Building Bazley's bound for ¹Σ⁺, ³Σ⁺ and ³Π in BeLiHe⁷⁺ (line, R = 1.5 bohr)

Two electrons move in the continuum around fixed nuclei: Li, Be and He lie on a line in that order, with spacing R, where R = 1.5. In atomic units Ĥ = h₁ + h₂ + 1/r₁₂, with h = −∇²/2 − 3/r_Li − 4/r_Be − 2/r_He. Energies omit the nuclear repulsion, 8/1.5 + 12/1.5 + 6/3 ≈ 15.333. The point group is C∞v, of whose rotations about the z axis only multiples of 45° are used to sort the states. In each of the sectors ¹Σ⁺ (totally symmetric), ³Σ⁺ and ³Π (transforming like x), the levels are E₀ ≤ E₁ ≤ …, with each multiplet counted once. Which configurations carry the lower bound on E₀?

Bounds are rounded outwards (lower ones down, upper ones up). Gaps and percentages come from the printed numbers.

The states of h below −2.02 are counted by the eigenvalues above 1 of its Birman–Schwinger kernel. Expanding that in 1950 Sturmians, with a bound on the rest, shows that eigenvalue number 27 is at most 0.977, so there are only 26: 10×σ + 5×π + 2×δ + φ. Gaussian orbitals |i⟩ approximate those, and 2×π + 4×σ more, marked °, allow for correlation. Bounds on their residuals prove h ≥ Σ eᵢ|i⟩⟨i| − 2.02(1 − P), where P projects on all 34. These are the main ones used below, with their radius about the centre of charge, their mean inverse distance from each kind of centre (which shows where they sit) and their e:

orbital | √⟨r²⟩ | ⟨1/r_Li⟩ | ⟨1/r_Be⟩ | ⟨1/r_He⟩ | e
1σ | 0.464 | 0.68 | 3.99 | 0.66 | −11.351
2σ | 1.36 | 2.94 | 0.76 | 0.35 | −7.898
3σ | 1.54 | 0.43 | 0.91 | 1.86 | −5.852
1π | 1.17 | 0.67 | 1.12 | 0.56 | −4.967
4σ | 1.3 | 1.14 | 1.21 | 0.50 | −4.651
5σ | 1.6 | 0.52 | 0.95 | 1.11 | −4.005
2π | 1.7 | 0.79 | 0.70 | 0.53 | −3.743
6σ | 2.3 | 0.87 | 0.56 | 0.42 | −3.291
3π | 2.2 | 0.49 | 0.68 | 0.60 | −2.986
4π | 2.3 | 0.52 | 0.52 | 0.47 | −2.571
8σ | 2.6 | 0.59 | 0.56 | 0.33 | −2.439
6π° | 1.5 | 0.57 | 1.81 | 0.57 | −1.474
11σ° | 1.7 | 1.41 | 2.19 | 0.57 | −1.311
13σ° | 1.6 | 0.82 | 2.52 | 0.64 | −0.651

Without repulsion a configuration has its bare energy, the sum of its e. A state with an electron outside P is only known to lie above −11.351 − 2.02 = −13.371, a ceiling on every bound from these orbitals. Bazley's projection restores part of the repulsion: by Cauchy–Schwarz, 1/r₁₂ is at least the operator that is (Q r₁₂ Q)⁻¹ on a set Q of configurations and 0 elsewhere, so that replacement lowers every level. A bound is set either by an eigenvalue of the matrix inside Q or by something left outside. Q starts from the lowest configuration. Each later step adds the lowest one outside if that holds the bound down, and otherwise the one that gains most at that step. The first few give a certificate: with their bare energies D on a diagonal and a rounded matrix M ≥ Q r₁₂ Q, completing squares in D + M⁻¹ − x leaves as many negative ones as there are eigenvalues below x. That is done with the exact M⁻¹ and shown rounded, without terms under 0.0005, and rounding M and x can leave it a little below the table's row for the same configurations. The conclusions use each table's last row, and not these short certificates.

¹Σ⁺ has 14·15/2 (σ⊗σ) + 7·8/2 (π⊗π) + 2·3/2 (δ⊗δ) + 1·2/2 (φ⊗φ) = 137 configurations. From above, 256 correlated Gaussians give −20.3632, which leaves 2.3388 to recover from bare (1σ)².

added to Q | its bare energy | bound set by | E₀ ≥ | recovered
(1σ)² | −11.351 − 11.351 = −22.702 | Q's matrix | −20.888 | 77.6%
1σ 4σ | −11.351 − 4.651 = −16.002 | Q's matrix | −20.854 | 79.0%
1σ 13σ° | −11.351 − 0.651 = −12.002 | Q's matrix | −20.834 | 79.9%
1σ 8σ | −11.351 − 2.439 = −13.790 | Q's matrix | −20.814 | 80.7%
1σ 11σ° | −11.351 − 1.311 = −12.662 | Q's matrix | −20.791 | 81.7%
1σ 2σ | −11.351 − 7.898 = −19.249 | Q's matrix | −20.769 | 82.6%
1σ 5σ | −11.351 − 4.005 = −15.356 | Q's matrix | −20.756 | 83.2%
all 137 |  | Q's matrix | −20.589 | 90.3%

For the first three, with x = −20.839:

rows of M | rows of M⁻¹, to four decimals | diagonal of D + M⁻¹ − x
0.552  −0.122  −0.065 | 1.8740  0.2095  0.1364 | 0.0110
−0.122  1.255  −0.251 | 0.2095  0.8528  0.1781 | 5.6898
−0.065  −0.251  1.278 | 0.1364  0.1781  0.8244 | 9.6614

The quadratic form is about 9.661(v₃ + 0.014v₁ + 0.018v₂)² + 5.687(v₂ + 0.036v₁)² + 0.0015v₁². Outside Q nothing is below 1σ 2σ at −19.249, so E₀ ≥ −20.839, against the table's −20.834.

³Σ⁺ has 14·13/2 (σ⊗σ) + 7·6/2 (π⊗π) + 2·1/2 (δ⊗δ) = 113 configurations. From above, 256 correlated Gaussians give −18.5273, which leaves 0.7217 to recover from bare 1σ 2σ.

added to Q | its bare energy | bound set by | E₀ ≥ | recovered
1σ 2σ | −11.351 − 7.898 = −19.249 | Q's matrix | −18.592 | 91.0%
1σ 4σ | −11.351 − 4.651 = −16.002 | Q's matrix | −18.583 | 92.3%
1σ 6σ | −11.351 − 3.291 = −14.642 | Q's matrix | −18.579 | 92.8%
2σ 3σ | −7.898 − 5.852 = −13.750 | Q's matrix | −18.575 | 93.4%
2σ 5σ | −7.898 − 4.005 = −11.903 | Q's matrix | −18.572 | 93.8%
2σ 4σ | −7.898 − 4.651 = −12.549 | Q's matrix | −18.569 | 94.2%
1σ 5σ | −11.351 − 4.005 = −15.356 | Q's matrix | −18.566 | 94.6%
all 113 |  | Q's matrix | −18.553 | 96.4%

For the first three, with x = −18.579:

rows of M | rows of M⁻¹, to four decimals | diagonal of D + M⁻¹ − x
1.521  −0.186  −0.155 | 0.6739  0.0962  0.0462 | 0.0039
−0.186  1.307  −0.007 | 0.0962  0.7788  0.0089 | 3.3558
−0.155  −0.007  2.275 | 0.0462  0.0089  0.4427 | 4.3797

The quadratic form is about 4.380(v₃ + 0.011v₁ + 0.002v₂)² + 3.356(v₂ + 0.029v₁)² + 0.0007v₁². Outside Q nothing is below 1σ 3σ at −17.203, so E₀ ≥ −18.579.

³Π has 14·7 (σ⊗π) + 7·2 (π⊗δ) + 2·1 (δ⊗φ) = 114 configurations. From above, 256 correlated Gaussians give −15.3713, which leaves 0.9467 to recover from bare 1σ 1π.

added to Q | its bare energy | bound set by | E₀ ≥ | recovered
1σ 1π | −11.351 − 4.967 = −16.318 | Q's matrix | −15.486 | 87.9%
1σ 3π | −11.351 − 2.986 = −14.337 | Q's matrix | −15.462 | 90.4%
1σ 6π° | −11.351 − 1.474 = −12.825 | Q's matrix | −15.446 | 92.1%
1σ 4π | −11.351 − 2.571 = −13.922 | Q's matrix | −15.439 | 92.8%
1π 4σ | −4.967 − 4.651 = −9.618 | Q's matrix | −15.436 | 93.2%
1σ 2π | −11.351 − 3.743 = −15.094 | Q's matrix | −15.433 | 93.5%
1π 5σ | −4.967 − 4.005 = −8.972 | Q's matrix | −15.431 | 93.7%
all 114 |  | Q's matrix | −15.402 | 96.8%

For the first three, with x = −15.447:

rows of M | rows of M⁻¹, to four decimals | diagonal of D + M⁻¹ − x
1.202  −0.313  −0.137 | 0.8961  0.1757  0.1615 | 0.0251
−0.313  2.032  −0.474 | 0.1757  0.5733  0.2318 | 1.6833
−0.137  −0.474  1.276 | 0.1615  0.2318  0.8872 | 3.5092

The quadratic form is about 3.509(v₃ + 0.046v₁ + 0.066v₂)² + 1.668(v₂ + 0.099v₁)² + 0.0013v₁². Outside Q nothing is below 1σ 2π at −15.094, so E₀ ≥ −15.447, against the table's −15.446.

Taking out of the full Q every configuration with an orbital of one symmetry lowers the bounds by:

orbitals | ¹Σ⁺ | ³Σ⁺ | ³Π
σ | 2.113 (to bare (1σ)²) | 0.696 (to bare 1σ 2σ) | 0.916 (to bare 1σ 1π)
π | 0.046 | 0.002 | 0.916 (to bare 1σ 1π)
δ | 0.001 | under 0.001 | 0.004
φ | under 0.001 | unused | under 0.001

The full bounds took 28 s. In the vector that attains each (uncertified), the slack comes from the projected repulsion and from replacing h by e. Those two parts reach from the unrounded bound up to that vector's own true energy, and so need not add up to the gap to the Gaussians' upper bound. That gap is also given relative to the ionization energy (the ion's ground energy, from a separate trial function, less this level's upper bound: −11.341 + 20.363 = 9.022 for ¹Σ⁺, −11.341 + 18.527 = 7.186 for ³Σ⁺, −11.341 + 15.371 = 4.030 for ³Π).

sector | leading weights | true − projected repulsion | ⟨h₁ + h₂⟩ − bare | gap
¹Σ⁺ | (1σ)² 0.985, 1σ 2σ 0.0061, 1σ 4σ 0.0029 | 2.2436 − 2.0215 = 0.2221 | 0.0269 | 0.2258 (2.5%)
³Σ⁺ | 1σ 2σ 0.998, 1σ 4σ 0.0010 | 0.6972 − 0.6884 = 0.0088 | 0.0179 | 0.0257 (0.36%)
³Π | 1σ 1π 0.977, 1σ 3π 0.011, 1σ 2π 0.0065 | 0.8907 − 0.8702 = 0.0205 | 0.0166 | 0.0307 (0.76%)